Four bosons in a row of four wells, in one dimension

Four bosons (ħ = m = 1) move in the continuum on the whole line, in the potential v(x) = −5.5 exp(−(x + 4.5)²) − 5.5 exp(−(x + 1.5)²) − 6 exp(−(x − 1.5)²) − 5 exp(−(x − 4.5)²). They have the softened dipolar repulsion w(r) = 2/(r² + 1)^(3/2). E is the lowest level, and E′ the second level.

Bounds, including those on v, orbital energies and Onsager's cost, are rounded outwards (lower ones down, upper ones up). Gaps and the percentage recovered come from the printed numbers.

Cutting the line at ±8 with Neumann conditions can only lower E, and v ≥ −0.001 outside. With one, two, three or four particles out there, their repulsion dropped and the rest bounded as below, the energy is at least −12.391 − 0.001 = −12.392, −8.507 − 2 × 0.001 = −8.509, −4.473 − 3 × 0.001 = −4.476 or −4 × 0.001 = −0.004. So a lower bound for |x| < 8 holds on the whole line, up to −12.392.

Inside the cuts, orbitals 1 to 4 have energies of at least −4.473, −4.062, −4.027, −3.619. Dropping w gives E ≥ −4 × 4.473 = −17.892.

Onsager: w is positive definite, so the four particles with countercharges 0.8, 0.8, 1.1 and 0.5 at −4.5, −1.5, 1.5 and 4.5 have energy ≥ 0, self-terms included. In place of their repulsion, v gains 0.8w(|x + 4.5|) + 0.8w(|x + 1.5|) + 1.1w(|x − 1.5|) + 0.5w(|x − 4.5|), at a cost of ½(4 + 0.8² + 0.8² + 1.1² + 0.5²)w(0) + 2.07w(3) + 1.28w(6) + 0.4w(9) ≤ 6.884. The new levels inside the cuts give E ≥ −4 × 2.735 − 6.884 = −17.824, recovering 3% of w's effect (about 1.98).

A preliminary trial state gives E ≤ −15.91. Bazley's inequality w ≥ P[P(w + c)⁻¹P]⁻¹P − c holds for any projection P and shift c > 0. If P keeps the orbital products with energy under the cutoff −15.91 + 6c, all others stay at or above −15.91, and a finite matrix gives the bound. Projected singly, the pairs in the orbitals (1,1,1,1), even or odd under exchange, would trade means for harmonic means:
pair | number | ⟨w⟩ | 1/⟨1/(w + 0.2)⟩ − 0.2
(1,1) even | 6 | 1.446 | 1.212
First order is about −17.892 + 6 × 1.446 ≈ −9.216. The cutoff −14.71 keeps 40 states and gives −15.944. The best trial state's main configurations in the first eight orbitals have these uncertified weights.
orbitals | energy | in that matrix's lowest state | in the best trial state
(1,2,2,4) | −4.473 − 2 × 4.062 − 3.619 = −16.216 | 0.4848 | 0.4876
(1,3,3,4) | −4.473 − 2 × 4.027 − 3.619 = −16.146 | 0.4352 | 0.4320
(1,2,3,4) | −4.473 − 4.062 − 4.027 − 3.619 = −16.181 | 0.0644 | 0.0649
(1,1,3,4) | −2 × 4.473 − 4.027 − 3.619 = −16.592 | 0.0036 | 0.0037
(1,1,2,2) | −2 × 4.473 − 2 × 4.062 = −17.070 | 0.0037 | 0.0031
(1,1,3,3) | −2 × 4.473 − 2 × 4.027 = −17.000 | 0.0033 | 0.0027
(1,1,2,4) | −2 × 4.473 − 4.062 − 3.619 = −16.627 | 0.0025 | 0.0026
all others | – | 0.0025 | 0.0034

Rayleigh–Ritz with walls at ±8 gives upper bounds, and gaps are relative to w's effect, 1.98.
c | cutoff | Neumann states | lower | upper | gap | time
0.2 | −14.71 | 40 | −15.944 | −15.912 | 1.6% | 30 ms
0.5 | −12.91 | 119 | −15.9201 | −15.9153 | 0.24% | 40 ms
1 | −9.91 | 428 | −15.91665 | −15.91638 | 0.014% | 0.11 s
1.5 | −6.91 | 1186 | −15.916471 | −15.916427 | 0.0022% | 0.69 s
So −15.916471 ≤ E ≤ −15.916427. Removing particles in turn leaves three particles in [−12.39079, −12.39077], costing 3.525637 to 3.525701, then two particles in [−8.50647, −8.50646], costing 3.88430 to 3.88433, then one particle in [−4.47223, −4.47222], costing 4.03423 to 4.03425.

The same method encloses the other states.
state | bound without w (inside the cuts) | main orbitals and weight | lower | upper | minus E
second level | −17.481 | (1,1,2,2), 48% | −15.3757 | −15.3682 | [0.540727, 0.548271]
third level | −17.446 | (1,1,3,4), 49% | −15.0243 | −15.0165 | [0.892127, 0.899971]

Other repulsions give:
w | E | E′ − E
0.2/(r² + 1)^(3/2) | [−17.0565, −17.0536] | [0.0275, 0.0329]
0.5/(r² + 1)^(3/2) | [−16.6190, −16.6150] | [0.2257, 0.2389]
1/(r² + 1)^(3/2) | [−16.205, −16.193] | [0.14786, 0.16045]
3/(r² + 1)^(3/2) | [−15.78498, −15.78461] | [1.15961, 1.21198]